80 bosons in a tilted double well with repulsion: bounds from sums of squares

80 bosons share two modes, with hopping 150, energy offset 8 and on-site interaction U = 1. S_z is half the population difference, and a constant is dropped. On the 81 states of S = 40, with [S_x, S_y] = iS_z,
H = S_z² − 300 S_x + 8 S_z.
Bound the lowest eigenvalue E.

Bounds are rounded outwards (lower ones down, upper ones up). Gaps come from the printed numbers, unless stated otherwise.

A coherent state along the unit vector n has ⟨S_x²⟩ = 1580 n_x² + 20, so ⟨H⟩ = 1580 n_z² − 12000 n_x + 320 n_z + 20. At n = (√0.999559, 0, −0.021), E ≤ −11983.37. At the unrounded minimum the curvatures of ⟨H⟩/S are 300.07 and 379.03, so harmonic fluctuations would lower its −11983.377 by (√379.03 − √300.07)²/4, to −11984.529 (uncertified). With m the projection on the unrounded best n, the states m = 39 and 38 lie 340 and 678 above m = 40, and |⟨40|H|38⟩| ≈ 28.1. Mixing m ≥ 38 gives E ≤ −11984.539 and m ≥ 36 gives E ≤ −11984.544.

Berezin–Lieb. H is an integral over coherent-state projectors, which resolve the identity, of a function found by S_x → 41 n_x and S_x² → 41·41.5 n_x² − 20.5. So E is at least that function's minimum on the sphere. The function is 1701.5 n_z² − 12300 n_x + 328 n_z − 20.5. Adding 6159.43 (n² − 1) and completing squares, E ≥ −20.5 − 6159.43 − 6150²/6159.43 − 164²/7860.93 ≥ −12323.94.

Real squares. Adding 3.7 times the Casimir S_x² + S_y² + S_z² = 1640 gives H + 6068 = 3.7 S_x² + 3.7 S_y² + 4.7 S_z² − 300 S_x + 8 S_z. Completing each square, E ≥ −6068 − 150²/3.7 − 4²/4.7 ≥ −12152.49. Equality would need the sharp values S_x ≈ 40.5, S_y = 0 and S_z ≈ −0.851, against ΔS_y ΔS_z ≥ |⟨S_x⟩|/2 ≈ 20.25.

Complex squares are positive too, and bring in the commutators:
A = 3.69903 S_x − 0.0693 iS_y − 147.9158, A†A = 13.6828229409 S_x² + 0.00480249 S_y² − 1094.289963348 S_x + 0.256342779 S_z + 21879.08388964,
B = 4.69903 S_z − 4.1684 iS_y + 3.96535, B†B = 17.37555856 S_y² + 22.0808829409 S_z² − 19.587436652 S_x + 37.266597221 S_z + 15.7240006225.
With 3.69903 times the Casimir,
H + 6066.4092 = 3.69903 S_x² + 3.69903 S_y² + 4.69903 S_z² − 300 S_x + 8 S_z = A†A/3.69903 + B†B/4.69903 + r S_y² − 147.9158²/3.69903 − 3.96535²/4.69903,
where r = 3.69903 − 0.0693²/3.69903 − 4.1684²/4.69903 ≈ 4.1×10⁻⁵ > 0. So E ≥ −6066.4092 − 147.9158²/3.69903 − 3.96535²/4.69903 ≥ −11984.572.

Diagonalization gives E ≤ −11984.54473, which is about 1.17 below the best coherent state's −11983.377. Gaps are shares of that 1.17. The ground state's unrounded moments give ⟨A†A/3.69903⟩ ≈ 0.026, ⟨B†B/4.69903⟩ ≈ 0.00060 and ⟨r S_y²⟩ ≈ 0.00093. The best sums of squares of polynomials of degree d in the spin give these bounds, beside the (uncertified) moments of their dual solutions. Each row has its own certificate, which isn't printed, so d = 1 can beat the rounded squares above.
d | operators | E ≥ | gap | ⟨S_x²⟩ | ⟨S_y²⟩ | ⟨S_z²⟩ | ⟨S_x⟩ | ⟨S_z⟩ | time
1 | 4 | −11984.57106 | 2.3% | 1599.01 | 22.54 | 18.45 | 39.99 | −0.84 | 20 ms
2 | 9 | −11984.54474 | 0.00085% | 1599.03 | 22.48 | 18.50 | 39.99 | −0.84 | 60 ms
exact | – | −11984.54474 | – | 1599.03 | 22.48 | 18.50 | 39.99 | −0.84 | –

For other spins, with the linear terms multiplied by S/40, the energy, that scale and each method's gap are below. The row S = 40 uses the figures above, and the others unrounded ones.
S | E ≤ | scale | Berezin–Lieb | real squares | d = 1 | d = 2
10 | −745.49 | 0.283 | 30103% | 14598% | 9.3% | ≤0.01%
20 | −2991.42 | 0.578 | 29401% | 14449% | 4.6% | ≤0.01%
40 | −11984.54 | 1.17 | 29008% | 14354% | 2.3% | 0.00085%
80 | −47975.83 | 2.35 | 28898% | 14349% | 1.1% | ≤0.01%